Jaynes–Cummings–Hubbard model on the maple-leaf lattice at filling 1

Each site of the infinite maple-leaf lattice (the 3.3.3.3.6 tiling, whose bonds form disjoint hexagons, disjoint triangles and dimers) holds any number of photons a, and one two-level atom with lowering operator σ, so that n = a†a + σ†σ counts excitations. A site has 2 hexagon bonds, 2 triangle bonds and 1 dimer bond.
H = −Σ_hexagon K_ij − 3 Σ_triangle K_ij − Σ_dimer K_ij + Σ u_i, with K_ij = a_i†a_j + h.c. and u = −10σ†σ − 20(a†σ + σ†a).
Bound e, the lowest energy per site at mean density ⟨n⟩ = 1.

Bounds and percentage ranges are rounded outwards (lower ends down, upper ends up), and the tail's coefficients down. Gaps and other percentages come from the printed numbers.

Anderson's bound writes H as a sum of overlapping cluster Hamiltonians h, each at least its lowest level. A chemical potential handles the density: replacing u by v = u + 19n shifts e by 19. Each h conserves N = Σ n, so small N can be diagonalized (levels at or near the minimum are rounded down, to certified floors). For the tail of large N, h is bounded by a sum of one-site floors, since ±K_ij ≤ n_i + n_j, and a tangent to the lower polariton, −5 − √(25 + 400n), gives u ≥ −5041/244 − (400/61)n.
A hexagon bond has h = −K₁₂ + (1/9)(v₁ + v₂). On |σ, σ⟩, |a, σ⟩, |a, a⟩, |aσ, 0⟩, |a², 0⟩ (symmetrized) it is [2, −(20/9)√2, 0, 0, 0; −(20/9)√2, 28/9, −(20/9)√2, −1, 0; 0, −(20/9)√2, 38/9, 0, −2; 0, −1, 0, 28/9, −(20/9)√2; 0, 0, −2, −(20/9)√2, 38/9]. For N = 0…6 the lowest levels are 0, −1.167, −1.9457, −1.931, −1.711, −1.373, −0.954. For whole n the floor is (70/183)n − 2.2956 ≥ 0.38n − 2.2956 on each end, so h ≥ 0.38N − 4.5912, which is at least −1.9312 from N = 7 on.
A triangle bond has 3 times the h of a hexagon bond.
A dimer bond has the same h as a hexagon bond.
So e ≥ −19 − 1.9457 − 5.8371 + 1/2 × (−1.9457) ≥ −27.756.

Trial states bound e from above. The best Gutzwiller product of one-site states that was found has probabilities P(0), P(1), … ≈ 0.152, 0.708, 0.130, 0.010, <0.001, … with |⟨a⟩| = 0.64 and |⟨σ⟩| = 0.41. From its unrounded amplitudes, on-site energy −22.8036 and hopping −3.6672 give e ≤ −26.470. Products of clusters of 2 sites, holding 1/6 of the hexagon bonds and 1/3 of the triangle bonds, give −26.511. Those of 3 sites, holding all the triangle bonds, give −26.634.

In the table, a cluster's bonds first have equal weights within a class, each with its share of its ends. Then each u, n and bond gets its own weight. The chemical potential is optimized for every entry. Sectors up to the listed N (lower for a row's smaller clusters) are certified one by one, on symmetric states, which hold the lowest level by Perron–Frobenius. Gaps from the reweighted bounds to −26.634 are relative to T = 3.50, the size of the hopping energy in the cluster product.
clusters | sites | N ≤ | states in the largest sector | e ≥ (equal) | e ≥ (reweighted) | gap | seconds
bonds | 2, 2, 2 | 18 | 37 | −27.756 | −27.756 | 32% | 0.2
pairs of adjacent bonds of one class + dimer bonds | 3, 3, 2 | 13 | 352 | −27.410 | −27.380 | 21% | 0.9
triangles | 3, 3 | 13 | 678 | −27.322 | −27.320 | 20% | 0.6
two triangles on one bond | 4, 4 | 20 | 21440 | −27.137 | −27.106 | 13% | 11

Once averaged over the lattice's symmetries, a state has the same ⟨n⟩, ⟨u⟩ and ⟨K⟩ throughout each class, and reweighting exploits that. The optimum of the equally weighted two triangles on one bond has these uncertified averages (leaving out a cluster whose bonds' best weights are nearly 0, where any missing share lies):
part | averages | its best share of the class's u or K
α: 1 site of degree 2 | ⟨n⟩ = 1.00, ⟨u⟩ = −24.04 | 0.13
β: 1 site of degree 3 | ⟨n⟩ = 1.00, ⟨u⟩ = −23.45 | 0.44
γ: 1 site of degree 3 | ⟨n⟩ = 1.00, ⟨u⟩ = −23.50 | 0.28
δ: 1 site of degree 2 | ⟨n⟩ = 1.00, ⟨u⟩ = −23.70 | 0.14
1 hexagon bond α–β | ⟨K⟩ = 0.72 | 0.99
1 dimer bond α–γ | ⟨K⟩ = 0.71 | 0.98
1 triangle bond β–γ | ⟨K⟩ = 0.81 | 0.48
1 triangle bond β–δ | ⟨K⟩ = 0.81 | 0.34
1 triangle bond γ–δ | ⟨K⟩ = 0.81 | 0.18
After reweighting, ⟨u⟩ = −23.54 on sites, ⟨K⟩ = 0.79 on hexagon bonds, ⟨K⟩ = 0.79 on dimer bonds and ⟨K⟩ = 0.79 on triangle bonds. Leaving the weights of n, of u or of the bonds unoptimized gives −27.131, −27.136 or −27.128. With all weights free, also making equivalent sites agree on every P(n) up to n = 4 is inconclusive, as that search ended with a weaker bound. Thus −27.106 ≤ e ≤ −26.634, and the Gutzwiller bound is too high by 4.6% to 19% of T.

With the hopping scaled by s, using reweighted triangles:
s | e ≥ | Gutzwiller e ≤
1/4 | −25.699 | −25.615
1/2 | −25.987 | −25.615
3/4 | −26.524 | −25.753
5/4 | −28.339 | −27.520
3/2 | −29.531 | −28.765
2 | −32.279 | −31.618
As e is concave in s, the true hopping energy at s = 1 is at least (−32.279 + 26.634)/1 = −5.645 and at most (−26.634 + 25.987)/0.5 = −1.294.